Temple's bound for H₅⁴⁺ as an uneven chain

Nuclei 1–5, each of charge 1, are fixed on the z axis at 0, 1.5, 3.75, 6 and 7.5. An electron in ℝ³, at distances r₁, …, r₅ from them, has H = −½Δ − 1/r₁ − … − 1/r₅ in atomic units. We enclose its ground energy E from a trial function's mean ⟨H⟩ and variance σ².

Bounds are rounded outwards (lower ones down, upper ones up), and gaps come from the printed numbers. Each basis's ⟨H⟩ and Eckart's numerator are rounded up, and ρ and Eckart's denominator down.

The point group D∞h makes the sites within {1,5} and {2,4} equivalent. The distances, which the sums use unrounded, are
site | to 1 | to 2 | to 3 | to 4 | to 5 | others' charge/distance, summed | ⟨H⟩ in its 1s orbital
1 | 0 | 1.5 | 3.75 | 6 | 7.5 | 1.23 | −1.65
2 | 1.5 | 0 | 2.25 | 4.5 | 6 | 1.50 | −1.90
3 | 3.75 | 2.25 | 0 | 2.25 | 3.75 | 1.42 | −1.89

The ground state has no node, so the group leaves it unchanged, and all trial functions below are invariant too. If ρ is at most the next level of that symmetry, then ⟨(H−E)(H−ρ)⟩ ≥ 0, so E ≥ ⟨H⟩ − σ²/(ρ − ⟨H⟩) once ⟨H⟩ < ρ. Birman–Schwinger with N Sturmian shells on each of the 5 sites and a bounded tail certifies these floors under the first three such levels:
N | lowest | second | third | time
2 | −3.00 | −2.76 | −2.57 | 20 ms
4 | −2.27 | −1.95 | −1.56 | 20 ms
6 | −2.12 | −1.79 | −1.27 | 20 ms
8 | −2.08 | −1.75 | −1.17 | 30 ms
12 | −2.07 | −1.72 | −1.11 | 80 ms
20 | −2.061 | −1.712 | −1.089 | 0.5 s
So take ρ = −1.72.

As a first trial function u, add up
3e^(−0.6rᵢ²) + 3e^(−4rᵢ²) for i = 1,5;
e^(−0.12rᵢ²) + 10e^(−0.6rᵢ²) + 6e^(−4rᵢ²) for i = 2,4;
e^(−0.12r₃²) + 10e^(−0.6r₃²) + 6e^(−4r₃²).
With T = −½Δ and V = T − H, normalized u has ⟨T⟩ = 0.570, ⟨V⟩ = 2.619, ‖Tu‖² = 1.190, 2⟨Tu,Vu⟩ = 4.787 and ⟨V²⟩ = 8.115. So ⟨H⟩ is in [−2.050, −2.049] and σ² = ‖Hu‖² − ⟨H⟩² ≈ 1.190 − 4.787 + 8.115 − 4.200, from unrounded integrals, is at most 0.319, which gives E ≥ −2.050 − 0.319/0.329 ≥ −3.02.

Now give each site Gaussians with exponents 0.03×2.5ʲ, j = 0–31 for s, 1–10 for p, 1–6 for d and 2–4 for f, and keep their combinations of that symmetry; the interval integrals take 7.8 s. Temple uses the Ritz vector, and Lehmann's bound is Temple's maximized over the basis, which grows in j or in angular momentum, whichever gives the smaller σ². The split is the percentage of σ² within 0.1 of a site, from 0.1 to 1, and beyond 1 (uncertified).
basis | size | ⟨H⟩ | σ² ≤ | split | Temple | Lehmann | its gap/(−E)
s, j≤3 | 12 | −2.001 | 0.450 | 36/54/10 | −3.61 | −3.41 | 68%
s, j≤6 | 21 | −2.056 | 0.265 | 84/15/1 | −2.85 | −2.72 | 32%
s, j≤10 | 33 | −2.057 | 0.0581 | 85/11/4 | −2.23 | −2.22 | 7.9%
s, j≤15 | 48 | −2.0579 | 0.0141 | 39/44/17 | −2.100 | −2.095 | 1.8%
sp, j≤15 | 68 | −2.0592 | 0.00773 | 69/18/13 | −2.082 | −2.081 | 1.1%
sp, j≤20 | 83 | −2.05927 | 0.00296 | 20/48/32 | −2.0680 | −2.0672 | 0.39%
spd, j≤20 | 101 | −2.05964 | 0.000567 | 94/4/2 | −2.0614 | −2.0613 | 0.081%
spd, j≤25 | 116 | −2.059645 | 9.57×10⁻⁵ | 64/25/11 | −2.05993 | −2.05988 | 0.011%
spd, j≤31 | 134 | −2.0596459 | 4.50×10⁻⁵ | 24/53/23 | −2.059779 | −2.059731 | 0.0041%
spdf, j≤31 | 140 | −2.0596461 | 4.19×10⁻⁵ | 22/57/21 | −2.059770 | −2.059727 | 0.0039%
In the last row Temple's bound is 4.19×10⁻⁵/0.340 ≈ 0.00012 under ⟨H⟩, and beats the Sturmian floor −2.061.

Raising the top exponent from 2.7×10⁶ to 2.7×10⁸ divides σ² by 5.9 and lifts Temple's bound by 0.0015, while the unrounded ⟨H⟩ moves by less than 10⁻⁹. A missing cusp costs variance in proportion to (charge × ψ)² at the site. The best ψ has |ψ| = 0.19 at {1,5}, |ψ| = 0.37 at {2,4} and |ψ| = 0.38 at {3}, which, counting every site, predicts shares of 15%, 56% and 29%; within 0.1 of the sites, the row spd, j≤20 has 16%, 55% and 29%.

Leaving out some of the 140 functions moves the two unrounded bounds as follows:
left out | ⟨H⟩ rises by | Lehmann falls by
j>10 | 6.5×10⁻⁶ | 0.14
exponents up to 0.075 | 2.5×10⁻⁶ | 1.2×10⁻⁵
p | 8.3×10⁻⁵ | 0.0026
d | 8.9×10⁻⁵ | 0.0022
f | 1.5×10⁻⁷ | 4.2×10⁻⁶
those on {1,5} | 0.0052 | 0.0046
those on {2,4} | 0.026 | 0.075
those on {3} | 0.016 | 0.0066

The second level's floor from N = 2, −2.76, is under E itself and can't serve as ρ. With ρ = −1.95 from N = 4, Temple's last gap would be 0.00038 in place of 0.00012. Ignoring symmetry, ρ couldn't exceed the first excited level, about −1.9602 (uncertified), which would widen the gap at least 3.4-fold. Lehmann's method with two levels under ρ = −1.09 gives E ≥ −2.059675. Its floor for the second level of this symmetry, with the second Ritz value, puts that level in [−1.709618, −1.709577], which is [0.350028, 0.350098] above E. By Eckart's inequality, at most (⟨H⟩ − E)/(ρ − E) ≤ 2.9×10⁻⁵/0.339 ≤ 8.6×10⁻⁵ of the last Ritz vector's squared norm lies outside the true state. Altogether −2.059675 ≤ E ≤ −2.0596461.